Barta's bound for the Heisenberg model on a 20-site fragment of the honeycomb lattice

For 20 spins 1/2, H = Σ Sᵢ·Sⱼ over 23 bonds: 1–2, 2–3, 2–4, 3–5, 4–7, 5–6, 5–8, 6–9, 7–8, 7–12, 8–13, 9–10, 9–14, 11–12, 12–15, 13–14, 13–16, 14–17, 15–16, 16–18, 17–19, 18–19, 19–20. Bound the lowest energy E with total Sᶻ = 0, and the step from E to the lowest energy with Sᶻ = 1.

Bounds are rounded outwards (lower ones down, upper ones up) unless marked “about”. Errors and the step's range come from the printed bounds.

Rotating the sublattice {1,3,4,6,8,10,12,14,16,19} by π about z (Marshall) makes every exchange element −1/2, so E ≥ min Hψ/ψ for any ψ > 0 on the 184,756 configurations with 10 spins down. By Lieb–Mattis the ground state has spin (10 − 10)/2 = 0, so E is its energy. If a counts antiparallel bonds, ψ = 1 has Hψ/ψ = 5.75 − a. As a is at most 23 and averages 23×2×10×10/(20×19) = 230/19, −17.25 ≤ E ≤ −6.355.

Take ψ = tᵃ with t = 1.35. Exchanging an antiparallel bond's spins adds −½t^(the change in a) to the diagonal energy. The worst configuration at each a:
a | configurations | down spins of the worst | Hψ/ψ
23 | 2 | {1,3,4,6,8,10,12,14,16,19} | −5.75 − ½(4t⁻² + 12t⁻³ + 7t⁻⁴) ≥ −10.340
21 | 16 | {1,3,4,6,8,10,11,14,16,19} | −4.75 − ½(t² + 2t⁻¹ + 4t⁻² + 9t⁻³ + 5t⁻⁴) ≥ −10.082
20 | 98 | {1,3,6,7,8,10,12,14,16,19} | −4.25 − ½(t³ + 2 + 2t⁻¹ + 4t⁻² + 8t⁻³ + 3t⁻⁴) ≥ −10.396
19 | 334 | {1,3,4,6,10,12,13,14,16,19} | −3.75 − ½(t⁴ + 6t⁻¹ + 6t⁻² + 6t⁻³) ≥ −10.499
18 | 1188 | {1,3,6,7,10,12,13,14,16,19} | −3.25 − ½(t² + t + 3 + 7t⁻¹ + 3t⁻² + 3t⁻³) ≥ −10.362
17 | 3552 | {1,3,6,7,10,12,13,16,17,19} | −2.75 − ½(2t + 7 + 8t⁻¹) ≥ −10.563
16 | 8130 | {2,4,6,8,10,11,13,15,17,19} | −2.25 − ½(4t + 8 + 4t⁻¹) ≥ −10.432
15 | 15,000 | {2,4,5,6,10,11,13,16,17,19} | −1.75 − ½(t³ + t² + 3t + 6 + 4t⁻¹) ≥ −10.398
14 | 23,024 | {2,4,5,6,10,11,15,16,17,19} | −1.25 − ½(2t³ + 2t² + 2t + 4 + 4t⁻¹) ≥ −10.365
13 | 29,028 | {1,3,5,7,8,10,11,15,17,19} | −0.75 − ½(t⁴ + 2t³ + t² + 4t + 2 + 2t⁻² + t⁻³) ≥ −10.235
12 | 30,510 | {1,5,7,8,9,10,12,15,17,19} | −0.25 − ½(t⁴ + 2t³ + 2t² + 3t + 2 + 2t⁻¹) ≥ −9.960
11 | 27,660 | {1,3,5,7,8,10,12,15,17,19} | 0.25 − ½(t⁴ + 4t³ + 2t² + 2t + 2) ≥ −10.505
10 | 21,336 | {2,3,4,6,9,11,13,14,16,18} | 0.75 − ½(t⁴ + 4t³ + 3t² + 2t) ≥ −9.916
9 | 13,976 | {1,2,4,6,9,11,13,14,16,18} | 1.25 − ½(t⁴ + 6t³ + 2t²) ≥ −9.615
8 | 6902 | {1,2,4,6,7,9,12,14,15,17} | 1.75 − ½(2t⁴ + 4t³ + 2t²) ≥ −8.315
7 | 2846 | {1,2,3,11…17} | 2.25 − ½(3t⁴ + 4t³) ≥ −7.654
6 | 884 | {3,5,6,9,10,11,12,15,16,18} | 2.75 − ½(4t⁴ + 2t³) ≥ −6.354
5 | 244 | {1,2,3,5,6,9,10,11,12,15} | 3.25 − ½(3t⁴ + 2t³) ≥ −4.193
4 | 20 | {1,2,3,5,6,8,9,10,13,14} | 3.75 − ½(2t⁴ + 2t³) ≥ −2.032
3 | 6 | {1…10} | 4.25 − ½(3t⁴) ≥ −0.733
So E ≥ −10.563. Raising t worsens the row a = 11, and lowering it a = 17. Numerically, those values of a hold 0.36% and 17% of the true state's weight.

For comparison, H is the sum of the stars of 1, 2 and 3 bonds around {1,3,4,6,8,10,12,14,16,19}, with the minima −(1 + 2)/4, −(2 + 2)/4 and −(3 + 2)/4, so E ≥ −2×0.75 − 3×1 − 5×1.25 = −10.75.

The eigenvector certifies −9.09406 ≤ E ≤ −9.09405. Barta's and Rayleigh's bounds, each optimized, with parameters counted after symmetry and errors relative to that upper end:
  tᵃ (1 parameter, 0.3 s): −10.560 (16%) and −8.734 (4.0%)
  a factor per bond (12 parameters, 0.6 s): −10.030 (10%) and −8.852 (2.7%)
  + pairs at distance 2 (30 parameters, 1 s): −9.874 (8.6%) and −8.937 (1.7%)
  + all pairs (90 parameters, 20 s): −9.520 (4.7%) and −9.011 (0.91%)
Rayleigh's best t is about 1.541, and at its unrounded value Barta's bound is about −14.9.

With 9 spins down, such functions give [−9.48, −8.935]. So by them alone the singlet–triplet gap lies between −9.48 + 9.011 = −0.469 and −8.935 + 9.52 = 0.585, which doesn't even show its sign. That sector's eigenvector certifies [−9.01342, −9.01341], and the two eigenvectors narrow the difference to [0.08063, 0.08065].